Gap of an XYZ ferromagnet at its factorizing field on the triangular lattice

Spins ½ sit on the triangular lattice (each site has 6 neighbours). H sums a term h over the bonds: P + 2Q, where P projects on 2|↑↑⟩ − 3|↓↓⟩ and Q on the singlet. Bound the least nonzero level Δ in the limit of large tori.

All bounds are rounded outwards (lower ones down, upper ones up). The percentage width comes from the printed bounds.

In Pauli matrices, h = 3/4 − (19/26)XX′ − (7/26)YY′ − (1/4)ZZ′ − (5/52)(Z + Z′). The two uniform products of |↑⟩ ± (√6/3)|↓⟩ have zero energy, and overlap by 1/5 per site.

Upper bounds. Call one ground state's spin 0 and the orthogonal spin 1. Then h gives 01 the energy 19/13 and 11 the energy 1/13, with amplitude −7/13 for 01 ↔ 10 and −√6/13 for 01 ↔ 11. Waves of a few flips become orthogonal to both ground states on large tori. One flip spread evenly over all sites costs 6 × 12/13 = 72/13. The normalized uniform waves of one flip and two on bonds have the matrix [[72/13,−6√2/13], [−6√2/13,163/13]], whose lowest level gives Δ ≤ 5.479. Bloch waves of all configurations within 1, 2 moves of one flip (4, 21 per cell, 0.05 s) give 5.479, 5.472, and 98.9% of the best one's weight is on single flips. Allowing up to 5 moves gains nothing in the first 4 digits.

Lower bounds come from H² ≥ γH. In H², products of disjoint bonds are ≥ 0, and adjacent ones obey {h,h′} ≥ −c(h + h′), with c set by the worse parity sector of three spins:
on ↓↑↑, ↑↓↑, ↑↑↓, ↓↓↓: h + h′ = [[17,−13,0,−6], [−13,26,−13,0], [0,−13,17,−6], [−6,0,−6,18]]/13, {h,h′} = [[104,−221,205,−132], [−221,338,−221,156], [205,−221,104,−132], [−132,156,−132,162]]/169, c = 101/221
Also h ≤ h² ≤ 2h. So each bond is left with γ = 1 − 10 × 101/221 ≈ −3.6, which proves nothing.

Knabe's argument squares the star of bonds at each site, which counts each adjacent pair once and each h² twice. The star of 6 has gap ≥ 1.21. Then each bond is left with γ = 1.21 + 1.21 − 2, and Δ ≥ 0.42.
The triangles of bonds have gap 21/13. Square each instead, correct the count of h², and pay c for the adjacent pairs left over. Then each bond is left with γ = 2 × 21/13 − 2 − 6 × 101/221 ≈ −1.5, which proves nothing.

A semidefinite program instead splits H² − γH, sharing out its nearby products and each P and Q among clusters so that every cluster's operator is ≥ 0:
clusters added | shapes so far | unknown weights | Δ ≥ | seconds
three connected sites | 3 | 6 | 1.45 | 0.02
a site with its neighbours and all their mutual bonds | 4 | 19 | 5.30 | 0.2
all connected sets of 4 | 11 | 71 | 5.30 | 0.2
all connected sets of 5 | 33 | 377 | 5.406 | 1
Without the products of disjoint bonds, the last row would give 2.76.

So 5.406 ≤ Δ ≤ 5.472, a width of 1.2% of the upper bound.